Choosing moments to bound the energy of a C₁₀H₈ dication with one square and one heptagon in the Hubbard model

The neutral parent is C₁₀H₈, with the SMILES C=C1C=C2C=CC=CC=C12. Its 10 carbons, numbered in that order, have one π orbital each, and the 11 bonds are 1–2–…–10, 2–10 and 4–10. The Hamiltonian is H = −t Σ hᵢⱼ + U Σ nᵢ↑nᵢ↓, where hᵢⱼ = Σσ (c†ᵢσ cⱼσ + h.c.) hops along a bond. Here t = 1 and U = 4, so energies are in units of t.

E₀ is the lowest energy of this finite lattice model with eight π electrons. Which of eight families of constraints raise a lower bound on it most?

Bounds are rounded outwards (lower ones down, upper ones up). Unless stated otherwise, gaps and percentages come from the printed numbers.

The Hückel levels are −2.408, −1.674, −1.315, −0.824, −0.191, 0.338, 0.690, 1.190, 1.815 and 2.378, so eight free electrons close a shell below a gap of 0.633, at a total of −12.44. With the interaction, the best determinant found, which breaks spin symmetry with |n↑ − n↓| up to 0.72, gives E₀ ≤ −6.589, and a Lanczos vector of spin 0 over 44,100 determinants gives E₀ ≤ −8.070. Their difference, 1.481, serves as the correlation energy.

A ground state makes the matrix ⟨A†B⟩ positive semidefinite for A, B in any list of operators, and has ⟨A†(Σnᵢ − 8)⟩ = 0, so the least ⟨H⟩ under these conditions is a lower bound. The first list has 1, cᵢσ, nᵢ, nᵢ↑nᵢ↓, cᵢ↑cᵢ↓, the spins Sᵢ and their adjoints. Averaging over spin rotations leaves 335 unknown moments, and the bound is −12.441, which up to rounding is no better than dropping the interaction. No state has the optimal moments found. They make atom 2 empty, single and double with probabilities p₀ = 0.002, p₁ = 0.998 and p₂ = 0.000, for which Cauchy–Schwarz limits √(⟨h₁₂⟩² + ⟨h₂₃⟩² + ⟨h₂,₁₀⟩²) to √(8p₁)(√p₀ + √p₂) = 0.13, yet they have √(1.561² + 1.029² + 0.582²) = 1.96.

At atom 2 the equations of motion are
  [c₂↑, H] = −c₁↑ − c₃↑ − c₁₀↑ + 4n₂↓c₂↑,
  [n₂↓c₂↑, H] = 4n₂↓c₂↑ − (n₂↓c₁↑ − S⁻₂c₁↓ + c†₁↓c₂↑c₂↓) − (n₂↓c₃↑ − S⁻₂c₃↓ + c†₃↓c₂↑c₂↓) − (n₂↓c₁₀↑ − S⁻₂c₁₀↓ + c†₁₀↓c₂↑c₂↓).
They suggest some of these eight candidates, each taken together with adjoints, spin-rotated images and i ↔ j:
- Hubbard operators: nᵢ↓cᵢ↑ on the 10 atoms
- bond hops: c†ᵢσ cⱼσ′ on the 11 bonds
- spin-dressed electrons: Sᶻᵢcⱼ↑ + S⁻ᵢcⱼ↓ on the 11 bonds
- pair-dressed holes: c†ⱼ↓cᵢ↑cᵢ↓ on the 11 bonds
- spin-3/2 operators: S⁺ᵢcⱼ↓ on the 11 bonds
- exchange operators: Sᵢ·Sⱼ on the 11 bonds
- distant spin dressings: Sᶻᵢcₖ↑ + S⁻ᵢcₖ↓ on the 13 pairs i, k two bonds apart
- two-site density matrices: ρ ⪰ 0 on the 11 bonds

Each round tries every candidate left. The table gives the share of the remaining gap that it closes, and the best is kept. A row ends when its family is kept, and too large means over 3500 moments. Nothing tried in round 6 reaches 2%, so we stop there. Figures for sets whose bounds aren't printed use unrounded values.

candidate | round 1 | round 2 | round 3 | round 4 | round 5 | round 6
Hubbard operators | 73%
bond hops | 60% | 5% | 0.3% | 1% | too large | too large
spin-dressed electrons | 0% | 56%
pair-dressed holes | 44% | 6% | 4% | 4%
spin-3/2 operators | 0% | 0% | 0.4% | 0.1% | 0% | 0%
exchange operators | 0% | 0% | 0% | <0.1% | too large | too large
distant spin dressings | 0% | 32% | 26%
two-site density matrices | 38% | 15% | 1% | 1% | 8%

round | added | moments | largest block | seconds for the kept set | E₀ ≥ | gap/correlation energy
1 | Hubbard operators | 470 | 20 | 0.3 | −9.234 | 79%
2 | spin-dressed electrons | 1027 | 42 | 1.3 | −8.577 | 34%
3 | distant spin dressings | 2137 | 68 | 7.7 | −8.447 | 25%
4 | pair-dressed holes | 3363 | 90 | 21 | −8.431 | 24%
5 | two-site density matrices | 3363 | 90 | 20 | −8.403 | 22%

The spin-dressed electrons work together with the Hubbard operators: they raise the bound by under 0.001 in round 1, but by 0.657 in round 2. Once the Hubbard operators are in, the gain from bond hops falls from 2.607 to 0.063. Leaving one family out of the final set multiplies its gap by 3.7 (Hubbard operators), 2.1 (spin-dressed electrons), 1.38 (distant spin dressings), 1.12 (pair-dressed holes) and 1.08 (two-site density matrices).

Here are some uncertified moments of the optima found, beside the trial state's. Spin correlations are left out where the energy needn't fix them yet.

moment | round 1 | round 2 | round 5 | trial state
⟨n₁⟩ | 0.881 | 0.847 | 0.839 | 0.839
⟨n₂⟩ | 0.759 | 0.802 | 0.804 | 0.828
⟨n₃⟩ | 0.818 | 0.731 | 0.722 | 0.638
⟨n₄⟩ | 0.775 | 0.789 | 0.795 | 0.812
⟨n₅⟩ | 0.808 | 0.807 | 0.810 | 0.804
⟨n₆⟩ | 0.773 | 0.815 | 0.816 | 0.829
⟨n₇⟩ | 0.804 | 0.809 | 0.813 | 0.831
⟨n₁↑n₁↓⟩ | 0.022 | 0.030 | 0.031 | 0.038
⟨n₂↑n₂↓⟩ | 0.045 | 0.068 | 0.074 | 0.084
⟨n₃↑n₃↓⟩ | 0.027 | 0.032 | 0.034 | 0.033
⟨n₄↑n₄↓⟩ | 0.045 | 0.062 | 0.066 | 0.083
⟨n₅↑n₅↓⟩ | 0.036 | 0.052 | 0.055 | 0.064
⟨n₆↑n₆↓⟩ | 0.036 | 0.057 | 0.059 | 0.070
⟨n₇↑n₇↓⟩ | 0.039 | 0.055 | 0.058 | 0.071
⟨h₁₂⟩ | 1.159 | 1.093 | 1.103 | 1.154
⟨h₂₃⟩ | 0.877 | 0.967 | 0.975 | 1.022
⟨h₂,₁₀⟩ | 0.681 | 0.674 | 0.630 | 0.486
⟨h₃₄⟩ | 0.918 | 0.856 | 0.801 | 0.783
⟨h₄₅⟩ | 0.957 | 0.993 | 1.009 | 1.045
⟨h₄,₁₀⟩ | 0.790 | 0.790 | 0.808 | 0.857
⟨h₅₆⟩ | 1.094 | 1.066 | 1.045 | 1.009
⟨S₁·S₂⟩ | – | −0.282 | −0.284 | −0.322
⟨S₂·S₃⟩ | – | −0.189 | −0.165 | −0.168
⟨S₂·S₁₀⟩ | – | −0.116 | −0.060 | −0.031
⟨S₃·S₄⟩ | – | −0.156 | −0.114 | −0.085
⟨S₄·S₅⟩ | – | −0.212 | −0.211 | −0.216
⟨S₄·S₁₀⟩ | – | −0.131 | −0.124 | −0.136

With the multipliers checked in interval arithmetic, the families kept give −8.403 ≤ E₀ ≤ −8.070. For other values of U, here is the bracket with the first list and Hubbard operators, and the share of it that one more family closes.

U | 1 | 2 | 8 | 16
E₀ ≤ | −10.949 | −9.751 | −6.403 | −5.284
E₀ ≥ | −11.102 | −10.236 | −8.301 | −7.625
bond hops | 0% | 3% | 3% | 1%
spin-dressed electrons | 55% | 56% | 57% | 57%
pair-dressed holes | 8% | 6% | 4% | 2%
spin-3/2 operators | 0% | 0% | 0% | 0%
exchange operators | 0% | 0% | 0% | 0%
distant spin dressings | 41% | 35% | 31% | 27%
two-site density matrices | 2% | 5% | 31% | 50%